Where Temple's bound loses for ¹A₁, ³B₂ and ¹B₂ in Li₂⁴⁺ beside a charge −1 (isosceles triangle with apex angle 120°, R = 0.6 bohr)

Two electrons move in the continuum around fixed point charges: Li(1) and Li(2) are each a distance R from X, at an angle of 120°, where R = 0.6. In atomic units Ĥ = h₁ + h₂ + 1/r₁₂, with h = −∇²/2 − 3/r_Li(1) + 1/r_X − 3/r_Li(2). Energies omit the Coulomb energy among the centres, −2·3/0.6 + 9/1.039 ≈ −1.34. The point group is C2v, with Li(1) at (0, 0.52, −0.04), X at (0, 0, 0.26) and Li(2) at (0, −0.52, −0.04). In each of the sectors ¹A₁ (totally symmetric), ³B₂ (transforming like y) and ¹B₂, the levels are E₀ ≤ E₁ ≤ …, with each multiplet counted once. How is a trial function's residual spread over kinetic energy, and what does weighting it gain?

Bounds are rounded outwards (lower ones and ρ down, upper ones up), and gaps and percentages come from the printed numbers. Gaps, w and w·m are rounded up, and shares of ‖r‖² down.

Certified lower bounds on the levels of h include −6.353 (1a₁), −4.946 (1b₂), −2.432 (2a₁), −1.685 (2b₂) and −1.438 (3b₂). Their sums bound the levels of Ĥ, as the repulsion is positive. Bazley's projection, 1/r₁₂ ≥ (Q r₁₂ Q)⁻¹ with Q spanned by the pairs of 37 orbitals, restores part of it:

sector | some low configurations without repulsion | Bazley's E₀ ≥ | Bazley's E₁ ≥
¹A₁ | (1a₁)² −12.706, (1b₂)² −9.892, 1a₁ 2a₁ −8.785 | −11.440 | −8.668
³B₂ | 1a₁ 1b₂ −11.299, 1a₁ 2b₂ −8.038, 1a₁ 3b₂ −7.791 | −10.449 | −7.547
¹B₂ | 1a₁ 1b₂ −11.299, 1a₁ 2b₂ −8.038, 1a₁ 3b₂ −7.791 | −9.702 | −7.518

For a normalized ψ of K symmetrized correlated Gaussians, λ = ⟨Ĥ⟩ is an upper bound and r = (Ĥ − λ)ψ is the residual. If λ < ρ ≤ E₁, then (Ĥ − E₀)(Ĥ − ρ) ≥ 0, which gives Temple's E₀ ≥ λ − ‖r‖²/(ρ − λ). Even with half its kinetic energy, h is certified to stay above −11.1. So with T the electrons' kinetic energy and any s > 0, Ĥ + c ≥ (T + s)/2 for c = 22.2 + s/2. Dividing the product by Ĥ + c discounts the residual's short wavelengths, and gives the weighted bound E₀ ≥ λ − μ(ρ + c)/(ρ − λ) for a certified μ ≥ 2⟨r|(T + s)⁻¹|r⟩. Both norms are rounded up far enough to cover the rounding of λ.

Both norms come from m(t) = ⟨r|exp(−tT)|r⟩, in which kinetic energies above about 1/t are damped: ‖r‖² = m(0), and μ must be at least 2∫exp(−st)m(t)dt over t > 0. That integrand is convex, so trapezoids overestimate it, and any μ ≥ Σ w·m will do. The weight w is exp(−st) times the lengths of the intervals beside t, with 2/s for the unbounded one. Each sector's first table has m for several bases, and that sum for the largest, all rounded up. Its second compares some smaller bases' gaps with their error, estimated by the height δ of their λ above the best one.

¹A₁ has ρ = −8.668, s = 5 and c = 24.7:

t | m, K = 16 | m, K = 64 | m, K = 256 | w | w·m
0 | 9.28 | 2.01 | 0.359 | 1.00×10⁻⁶ | 3.59×10⁻⁷
1×10⁻⁶ | not computed | not computed | 0.0117 | 5.00×10⁻⁶ | 5.85×10⁻⁸
5×10⁻⁶ | not computed | 0.418 | 0.00335 | 1.90×10⁻⁵ | 6.37×10⁻⁸
2×10⁻⁵ | not computed | 0.164 | 0.00144 | 9.50×10⁻⁵ | 1.37×10⁻⁷
0.0001 | 2.40 | 0.0578 | 0.000597 | 0.000480 | 2.87×10⁻⁷
0.0005 | 1.01 | 0.0164 | 0.000238 | 0.00190 | 4.53×10⁻⁷
0.002 | 0.418 | 0.00503 | 9.46×10⁻⁵ | 0.00941 | 8.91×10⁻⁷
0.01 | 0.102 | 0.00120 | 2.28×10⁻⁵ | 0.0457 | 1.05×10⁻⁶
0.05 | 0.0146 | 0.000177 | 3.35×10⁻⁶ | 0.148 | 4.96×10⁻⁷
0.2 | 0.00142 | 2.57×10⁻⁵ | 3.71×10⁻⁷ | 0.203 | 7.54×10⁻⁸

The sum is at most 3.88×10⁻⁶. With μ = 3.88×10⁻⁶ and λ = −11.3687273 the gap is 3.88×10⁻⁶·16.032/2.7007273 ≤ 0.0000231, against Temple's 0.359/2.7007273 ≤ 0.133. So E₀ ∈ [−11.3687504, −11.3687273].

K | λ | δ | ‖r‖² | μ | Temple gap/δ | weighted gap/δ
1 | −10.514 | 0.855 | 44.0 | 1.46 | 28 | 15
2 | −11.040 | 0.329 | 39.4 | 0.584 | 50 | 12
4 | −11.262 | 0.107 | 28.2 | 0.225 | 102 | 13
8 | −11.340 | 0.0287 | 20.3 | 0.0680 | 265 | 14
16 | −11.3625 | 0.00623 | 9.28 | 0.0151 | 553 | 14

³B₂ has ρ = −7.547, s = 5 and c = 24.7:

t | m, K = 16 | m, K = 64 | m, K = 256 | w | w·m
0 | 8.89 | 1.70 | 0.362 | 1.00×10⁻⁶ | 3.62×10⁻⁷
1×10⁻⁶ | not computed | not computed | 0.00943 | 5.00×10⁻⁶ | 4.72×10⁻⁸
5×10⁻⁶ | not computed | 0.206 | 0.00330 | 1.90×10⁻⁵ | 6.27×10⁻⁸
2×10⁻⁵ | not computed | 0.0828 | 0.00123 | 9.50×10⁻⁵ | 1.17×10⁻⁷
0.0001 | 1.48 | 0.0262 | 0.000393 | 0.000480 | 1.89×10⁻⁷
0.0005 | 0.503 | 0.00676 | 0.000154 | 0.00190 | 2.93×10⁻⁷
0.002 | 0.219 | 0.00233 | 6.71×10⁻⁵ | 0.00941 | 6.32×10⁻⁷
0.01 | 0.0486 | 0.000607 | 1.97×10⁻⁵ | 0.0457 | 9.01×10⁻⁷
0.05 | 0.00682 | 8.09×10⁻⁵ | 2.78×10⁻⁶ | 0.148 | 4.12×10⁻⁷
0.2 | 0.000740 | 7.27×10⁻⁶ | 1.98×10⁻⁷ | 0.203 | 4.02×10⁻⁸

The sum is at most 3.06×10⁻⁶. With μ = 3.06×10⁻⁶ and λ = −10.4261686 the gap is 3.06×10⁻⁶·17.153/2.8791686 ≤ 0.0000183, against Temple's 0.362/2.8791686 ≤ 0.126. So E₀ ∈ [−10.4261869, −10.4261686].

K | λ | δ | ‖r‖² | μ | Temple gap/δ | weighted gap/δ
4 | −10.346 | 0.0802 | 29.2 | 0.153 | 130 | 12
8 | −10.407 | 0.0192 | 17.3 | 0.0401 | 315 | 13
16 | −10.4228 | 0.00337 | 8.89 | 0.00801 | 917 | 14
32 | −10.42574 | 0.000429 | 3.29 | 0.00105 | 2664 | 15
64 | −10.426129 | 3.96×10⁻⁵ | 1.70 | 0.000109 | 14911 | 16

¹B₂ has ρ = −7.518, s = 5 and c = 24.7:

t | m, K = 16 | m, K = 64 | m, K = 256 | w | w·m
0 | 9.32 | 1.52 | 0.344 | 1.00×10⁻⁶ | 3.44×10⁻⁷
1×10⁻⁶ | not computed | not computed | 0.0149 | 5.00×10⁻⁶ | 7.45×10⁻⁸
5×10⁻⁶ | not computed | not computed | 0.00534 | 1.90×10⁻⁵ | 1.02×10⁻⁷
2×10⁻⁵ | not computed | 0.155 | 0.00223 | 9.50×10⁻⁵ | 2.12×10⁻⁷
0.0001 | 2.41 | 0.0525 | 0.000864 | 0.000480 | 4.15×10⁻⁷
0.0005 | 0.922 | 0.0149 | 0.000339 | 0.00190 | 6.45×10⁻⁷
0.002 | 0.403 | 0.00547 | 0.000136 | 0.00941 | 1.28×10⁻⁶
0.01 | 0.117 | 0.00153 | 3.21×10⁻⁵ | 0.0457 | 1.47×10⁻⁶
0.05 | 0.0182 | 0.000213 | 3.84×10⁻⁶ | 0.148 | 5.69×10⁻⁷
0.2 | 0.00162 | 1.96×10⁻⁵ | 3.71×10⁻⁷ | 0.203 | 7.54×10⁻⁸

The sum is at most 5.19×10⁻⁶. With μ = 5.19×10⁻⁶ and λ = −9.5419233 the gap is 5.19×10⁻⁶·17.182/2.0239233 ≤ 0.0000441, against Temple's 0.344/2.0239233 ≤ 0.170. So E₀ ∈ [−9.5419674, −9.5419233].

K | λ | δ | ‖r‖² | μ | Temple gap/δ | weighted gap/δ
2 | −9.284 | 0.258 | 39.1 | 0.454 | 86 | 17
4 | −9.440 | 0.102 | 26.7 | 0.193 | 136 | 17
8 | −9.505 | 0.0369 | 13.8 | 0.0778 | 188 | 18
32 | −9.5408 | 0.00112 | 4.38 | 0.00238 | 1933 | 18
64 | −9.54182 | 0.000103 | 1.52 | 0.000257 | 7292 | 21

At most 2.72 m(t) of ‖r‖² can lie at kinetic energies T < 1/t, so the rest lies higher. That share is shown for the largest basis, using a lower bound on its ‖r‖². The table also gives the factors by which the error and the two norms fall as K grows, and the enclosure's width relative to the ionization energy (the ion's ground energy, from a separate trial function, less this level's upper bound: −6.348 + 11.368 = 5.020 for ¹A₁, −6.348 + 10.426 = 4.078 for ³B₂, −6.348 + 9.541 = 3.193 for ¹B₂).

sector | share of ‖r‖² | K | δ falls by | μ by | ‖r‖² by | width | seconds for the largest basis
¹A₁ | 1 − 2.72·0.0117/0.358 ≥ 91% at T > 1000000 | 4 → 16 | 17 | 15 | 3.0 | 0.00046% | 72
³B₂ | 1 − 2.72·0.00943/0.361 ≥ 92% at T > 1000000 | 16 → 64 | 85 | 73 | 5.2 | 0.00045% | 64
¹B₂ | 1 − 2.72·0.0149/0.342 ≥ 88% at T > 1000000 | 8 → 64 | 358 | 303 | 9.1 | 0.0014% | 72